The best order of 9 unequal ions on a ring

9 classical particles move on a circle of radius 1: 3 of kind A (charge q = 1), 2 of kind B (charge q = 3), 3 of kind C (charge q = 6) and 1 of kind D (charge q = 9). A pair at chord distance r adds qq′/r. Find the order in the ground state, and enclose its energy E₀.

Bounds, including the cost of other orders, are rounded outwards (lower ones down, upper ones up), and the closest rival's energy down and its slack up. Percentages come from the printed bounds.

Clusters first. Each pair is best off diametrically opposite, which gives AA 3 × 0.5, AB 6 × 1.5, AC 9 × 3, AD 3 × 4.5, BB 1 × 4.5, BC 6 × 9, BD 2 × 13.5, CC 3 × 18, CD 3 × 27. So E₀ ≥ 271.5. The sum of a triple's three such pair energies has the minimum (certified as below) AAA 1.732 (×1), AAB 3.954 (×6), AAC 7.158 (×9), AAD 10.305 (×3), ABB 8.437 (×3), ABC 14.895 (×18), ABD 21.231 (×6), ACC 26.110 (×9), ACD 37.140 (×9), BBC 25.733 (×3), BBD 35.587 (×1), BCC 41.122 (×6), BCD 56.052 (×6), CCC 62.354 (×1), CCD 82.851 (×3). Each pair lies in 7 triples, and dividing the total by 7 gives E₀ ≥ 302.51. The 126 clusters of 4, divided by 21, give 327.69. The 126 clusters of 5, divided by 35, give 349.55.

In a fixed cyclic order a pair's angle θ stays between 0 and 2π, and with r = 2 sin(θ/2) its energy has a second derivative of at least (1/8)qq′. Under shifts δ with Σqδ = 0, the pairs' Taylor terms ½ × (1/8)qq′(δ − δ′)² add up to (9/4)Σqδ², as Σq = 36. So trial angles with net torques G (per radian) bound their whole order by E ≥ E_trial − Σ (1/9)G²/q. Take ABCACBCAD at 0, 27.08, 72.9, 108.58, 144.26, 190.43, 236.78, 273.77, 317.64 degrees. For each later particle, a row gives the distance, the pair energy and the torque on that particle, each calculated from the angles.
A₁ | 0.4682, 6.4068572, 13.30232 | 1.1882, 5.0494759, 3.41822 | 1.624, 0.6157774, 0.22132 | 1.9035, 3.152071, 0.50813 | 1.9917, 1.5062349, −0.06874 | 1.7595, 3.4101311, −0.92154 | 1.3669, 0.7315665, −0.39068 | 0.7226, 12.4550544, −16.07216
B₂ | 0.7786, 23.119325, 27.35223 | 1.3055, 2.2979358, 1.33344 | 1.7069, 10.5453115, 3.21971 | 1.9789, 4.5479228, 0.33275 | 1.9332, 9.310986, −1.23438 | 1.6708, 1.7955988, −0.59075 | 1.1391, 23.7022379, −17.10243
C₃ | 0.6127, 9.7924029, 15.21338 | 1.1665, 30.861144, 21.48974 | 1.7101, 10.5257291, 3.1917 | 1.9802, 18.1795818, 1.2872 | 1.9669, 3.0504514, −0.28089 | 1.6892, 31.9674787, −10.13185
A₄ | 0.6127, 9.7924029, 15.21338 | 1.3101, 2.2898297, 1.32056 | 1.7991, 3.334972, 0.80969 | 1.9833, 0.5042051, 0.03276 | 1.936, 4.6486815, −0.60241
C₅ | 0.7842, 22.9535452, 26.92645 | 1.445, 24.9140244, 11.92083 | 1.809, 3.3167776, 0.78197 | 1.9967, 27.0451179, 0.78207
B₆ | 0.7871, 22.869292, 26.71121 | 1.3297, 2.2561842, 1.26748 | 1.7915, 15.07116, 3.73987
C₇ | 0.6344, 9.4571025, 14.13625 | 1.297, 41.6333502, 24.43358
A₈ | 0.7471, 12.0464351, 14.95682
particle | G | slack
A₁ | 0.00313 | 1.1×10⁻⁶
B₂ | −0.00825 | 2.5×10⁻⁶
C₃ | 0.00117 | 2.5×10⁻⁸
A₄ | −0.00584 | 3.8×10⁻⁶
C₅ | 0.01964 | 7.1×10⁻⁶
B₆ | −0.01584 | 9.3×10⁻⁶
C₇ | 0.00318 | 1.9×10⁻⁷
A₈ | −0.00068 | 5.1×10⁻⁸
D₉ | 0.00349 | 1.5×10⁻⁷
The rows' pair energies sum to 33.3271684 + 75.3193178 + 104.3767879 + 20.5700912 + 78.2294651 + 40.1966362 + 51.0904527 + 12.0464351. The minimum for ABCACBCAD is therefore in [415.156330, 415.156355].

trial for ABCACBCAD | lower | upper | gap/E₀
equal spacing | 367 | 420 | 13%
equilibrium rounded to 5° | 409.0 | 415.8 | 1.6%
equilibrium rounded to 1° | 414.96 | 415.18 | 0.053%
equilibrium rounded to 0.1° | 415.1542 | 415.1566 | 0.00058%
Measured from the final upper bound, the cluster bounds leave 35%, 27%, 21% and 16%.

The closest rival, ABCBCACAD, taken at 0, 27.08, 72.92, 119.01, 165.1, 200.91, 236.8, 273.77, 317.64, has the torques 0.0029, −0.0125, 0.0009, −0.0013, 0.0064, −0.0035, 0.0025, 0.0004, 0.0041, so it can't go below its energy less its slack, 415.15789 − 0.00001 = 415.15788. Certifying all 280 orders (up to rotation and reflection) at their equilibria, in interval arithmetic, took 0.7 s. The table has the lowest 14 and the highest two.
rank | order | spacings, each to the nearest degree | E, at least
1 | ABCACBCAD | 27, 46, 36, 36, 46, 46, 37, 44, 42 | 415.156352
2 | ABCBCACAD | 27, 46, 46, 46, 36, 36, 37, 44, 42 | 415.15789
3 | ABCACACBD | 27, 46, 36, 36, 36, 36, 47, 55, 42 | 415.1970
4 | ACACACBBD | 37, 36, 36, 36, 36, 46, 36, 54, 44 | 415.2103
5 | ACACBBCAD | 37, 36, 36, 45, 36, 46, 37, 44, 44 | 415.264
6 | ABDACBCAC | 27, 54, 44, 37, 46, 46, 36, 36, 35 | 415.301
7 | ABDACACBC | 27, 54, 44, 37, 36, 36, 46, 46, 35 | 415.302
8 | AACBCBCAD | 18, 35, 46, 46, 46, 46, 37, 44, 42 | 415.338
9 | ABDBCACAC | 27, 54, 55, 47, 36, 36, 36, 36, 35 | 415.341
10 | ABCACCBAD | 27, 46, 36, 36, 58, 46, 27, 42, 42 | 415.342
11 | ABCBCADAC | 26, 45, 46, 46, 37, 44, 44, 37, 35 | 415.346
12 | ABCADACBC | 26, 46, 37, 44, 44, 37, 46, 46, 34 | 415.356
13 | AACBCACBD | 18, 35, 46, 46, 36, 36, 47, 55, 42 | 415.378
14 | AACACBCBD | 18, 35, 36, 36, 46, 46, 47, 55, 42 | 415.379
279 | AAABBCDCC | 16, 16, 24, 34, 45, 67, 68, 58, 32 | 418.35
280 | AAABCCDCB | 15, 15, 24, 44, 58, 68, 67, 45, 24 | 418.72
The first equilibrium's energy is at most 415.156353. So 415.156352 ≤ E₀ ≤ 415.156353, and the ground state is ABCACBCAD. Any inequivalent order costs at least 0.0015 more, about 0.00036% of E₀.